The magnetization curve of a spin-(1, ½, ½) Heisenberg strip with three sites, one square and three pentagons per cell

Each cell n ∈ ℤ has spins aₙ, bₙ and cₙ of lengths 1, ½ and ½ (ħ = 1), and

H = H₀ − h Sᶻ_total, with H₀ = Σₙ [−aₙ·bₙ − bₙ·aₙ₊₁ + aₙ·cₙ + cₙ·aₙ₊₂ + cₙ·cₙ₊₁].

Bound M, the ground state's Sᶻ per cell, for h ≥ 0.

Bounds on energies, M and h are rounded outwards (lower ones down, upper ones up). Widths come from the printed bounds.

Let e(h) be the ground-state energy per cell. At h = 3.2, the translates of

K = −a₂·b₂ − b₂·a₃ + a₂·c₂ + c₁·a₃ + c₁·c₂ − 1.6 aᶻ₂ − 1.6 aᶻ₃ − 3.2 bᶻ₂ − 1.6 cᶻ₁ − 1.6 cᶻ₂

add up to H. The lowest sectors of K begin at −4.052 for total Sᶻ = ½ (18 states), −5.962 for 3/2 (12), −(111 + 10√6)/20 ≈ −6.775 for 5/2 (5) and −6.15 for 7/2 (1). So e(3.2) ≥ −6.775.

Below, L ≤ e comes in the same way from clusters of up to ten spins, with optimized weights. These are separate certificates, which are not printed, and L(3.2) = −6.508 improves on the bound from K. A matrix-product state with ⟨H₀⟩ ≤ ε and magnetization m (both rounded safely) gives e ≤ U = ε − hm, rounded up. Reversing all spins shows that M ≥ 0 for h > 0. A ground state at h is a trial state at h′, so (h′ − h)M ≤ U(h) − L(h′), and the best h′ on each side gives the last column. A cluster certificate proves M = 2 for h > 4.450.

h | ε | m | U | L | proved M
0 | −2.2437 | 0.7417 | −2.2437 | −2.35 | within ±1.21
0.4 | −2.219 | 1.0875 | −2.654 | −2.75 | 0.76 to 1.28
0.8 | −2.167 | 1.1757 | −3.1075 | −3.205 | 0.94 to 1.35
1.2 | −2.0923 | 1.2505 | −3.5929 | −3.688 | 1.05 to 1.41
1.6 | −1.9887 | 1.3245 | −4.1079 | −4.182 | 1.13 to 1.50
2 | −1.8525 | 1.4002 | −4.6529 | −4.719 | 1.20 to 1.55
2.4 | −1.6885 | 1.4747 | −5.2277 | −5.303 | 1.30 to 1.61
2.8 | −1.5048 | 1.5454 | −5.8319 | −5.898 | 1.39 to 1.68
3.2 | −1.2955 | 1.6152 | −6.4641 | −6.508 | 1.45 to 1.75
3.6 | −1.0446 | 1.6889 | −7.1246 | −7.169 | 1.54 to 1.80
4 | −0.7129 | 1.776 | −7.8169 | −7.866 | 1.63 to 1.87
4.4 | −0.0833 | 1.9248 | −8.5524 | −8.563 | 1.72 to 1.994
4.8 | 0.25 | 2 | −9.35 | −9.35 | 2

The trial magnetization rises at every step of this grid until it saturates.

At h = 2.4, the rows 1.6 and 3.2 give (−4.182 + 5.2277)/0.8 ≤ M ≤ (−5.2277 + 6.508)/0.8. That interval depends on the cluster (a run of sites in the order a₁, b₁, c₁, a₂, …) as follows.

best of up to three clusters of each length, by the sum of both L | L(1.6) | L(3.2) | M(2.4) | width, as a part of saturation | time
c₁…a₃ | −4.375 | −6.775 | 1.06 to 1.94 | 44% | 0.04 s
b₁…a₃ | −4.375 | −6.775 | 1.06 to 1.94 | 44% | 0.06 s
c₁…c₃ | −4.297 | −6.581 | 1.16 to 1.70 | 27% | 0.2 s
c₁…a₄ | −4.241 | −6.567 | 1.23 to 1.68 | 23% | 0.2 s
b₁…a₄ | −4.241 | −6.567 | 1.23 to 1.68 | 23% | 0.7 s
first table (up to 10 spins) | −4.182 | −6.508 | 1.30 to 1.61 | 16% | 2 s

The rounded table can't prove an exactly flat plateau, but it limits how wide one can be. A state of magnetization M has ⟨H₀⟩ ≥ L + hM for every row of the first table. To be a ground state it must lie at or below every trial energy, which is possible only between the fields listed here for chosen values of M.

M | ⟨H₀⟩ ≥ | lowest h | highest h
0 | −2.35 | 0 | (−2.219 + 2.35)/1.0875 ≤ 0.13
1 | −2.35 | 0 | (−2.0923 + 2.35)/(1.2505 − 1) ≤ 1.03